Torsional levels of 3-chloropropene

Let φ be the Cl–C–C–C dihedral angle of 3-chloropropene (SMILES C=CCCl). In cm⁻¹, on 2π-periodic functions,

H = −(d/dφ)F(d/dφ) + V, F = 2.15 + 0.56 cos φ + 0.39 cos 2φ + 0.11 cos 3φ,
V = 521 + 69 cos φ + 83 cos 2φ − 455 cos 3φ − 16 cos 4φ + cos 5φ + 6 cos 6φ.

V was fitted to MP2/def2-TZVP energies along a relaxed scan (rms error under 0.5 cm⁻¹ before rounding), and F to the inverse reduced moment of inertia; the rounded numbers define H. Let E₀ < E₁ < … be the levels whose states are even in φ. Bound the ground level E₀ and the spacings above it, and find what they prove about the shape of 3-chloropropene. All claims are about this model, not about experiment.

Bounds, including derived ones, the tabulated min U and any figure marked "at least" or "at most", are rounded outwards (lower ones down, upper ones up). Percentages come from the printed numbers.

Between 0° and 180°, V peaks at 57° (991.0) and 180° (979.0). The well at 0° has V = 209.000 and V″ = 3709.00, so its harmonic quantum is √(2·3.21000·3709.00) = 154.311 and its harmonic ground level 286.156. The well at 118° has V = 0.903 and V″ = 4000.09, so its harmonic quantum is √(2·1.77819·4000.09) = 119.272 and its harmonic ground level 60.539.

For any S(φ), Barta's inequality with exp S gives E₀ ≥ min U, where U = V − (FS′)′ − FS′². A cosine series S makes U a polynomial in cos φ, whose minimum is checked by Sturm's theorem.

S = −9.8 cos φ − 5.2 cos 2φ gives U ≈ 287.9 − 209.7 cos φ + 102.2 cos 2φ − 252.9 cos 3φ + 122.3 cos 4φ + 35.8 cos 5φ + 22.2 cos 6φ + 3.0 cos 7φ, with the minima 34.0 at 26° and 29.6 at 119°.

S = −4.889 cos φ − 3.115 cos 2φ + 2.61 cos 3φ gives a U with the minima 229 at 0°, 58.16 at 110° and 58.15 at 124°.

S = −9.9006 cos φ − 6.3977 cos 2φ + 1.284 cos 3φ − 0.3846 cos 4φ gives a U with the minima 58.68 at 23°, 58.54 at 111° and 58.54 at 125°.

cosines in S | best min U found | distance to the upper bound 59.783516, relative to the zero-point energy 58.9 | time
1 | 0.9 | 100% | 70 ms
2 | 29.5 | 51% | 100 ms
3 | 58.1 | 2.9% | 200 ms
4 | 58.5 | 2.2% | 200 ms
6 | 59.67 | 0.19% | 300 ms
8 | 59.769 | 0.025% | 600 ms
12 | 59.7824 | 0.0019% | 1.6 s

Excited levels need another argument. Keep cos mφ for m ≤ M. Within the omitted waves H ≥ 1.74m², and only the first 6 of them couple back, so a finite matrix bounds every level from below. That floor passes E₂ only from m ≈ √(283.3/1.74) = 12.8. The upper ends are Ritz values, and the results after this table use M = 32. Rows that would repeat the one above are left out.

M | E₀ | E₂ | time
4 | [−97, 152] | [−2, 493] | 7 ms
8 | [−17, 75] | [124, 289] | 9 ms
12 | [57.9, 60.6] | [186, 284] | 10 ms
16 | [59.68, 59.85] | [270, 284] | 20 ms
20 | [59.7828, 59.7842] | [283.296862, 283.296872] | 20 ms
24 | [59.783511, 59.783522] | [283.296869, 283.296870] | 20 ms
28 | [59.783515, 59.783516] | [283.296869, 283.296870] | 30 ms

In this table Barta's bound with 4 cosines is passed at M = 16. The lowest harmonic level, 60.539, is too high by at least 0.75.

With E₁ in [175.7982, 175.7983], the spacing E₁ − E₀ is 116.01 to 116.02. The same truncation works in the other sector, where the bounds are subtracted before rounding. Among sin mφ, the lowest level is at most 2×10⁻⁹ above E₀. E₀ is about 919.2 below the lowest peak, at 180°.

Which levels belong to the well at 0°? A Ritz vector's residual, over the certified distance to the neighbouring levels, bounds the error in any probability (Davis–Kahan), here by 3×10⁻⁵. The weights from 0° to 57°, with its symmetric images, are:

level | energy | weight
E₀ | [59.783515, 59.783516] | ≤ 0.001
E₁ | [175.7982, 175.7983] | ≤ 0.001
E₂ | [283.296869, 283.296870] | ≥ 0.999

So E₂ is the first of these levels to lie mostly in that range, and it is below the well's rim, 991.0. That conformer of 3-chloropropene is 223.51 to 223.52 cm⁻¹ above the ground level. Against the well at 118°, the minima alone would say 208.10, and the harmonic levels 225.62.

Gaps and ratios use the printed bounds unless stated. Intermediate decimals and uncertified values are each rounded from full precision, but the harmonic levels and the differences between wells use the printed ones.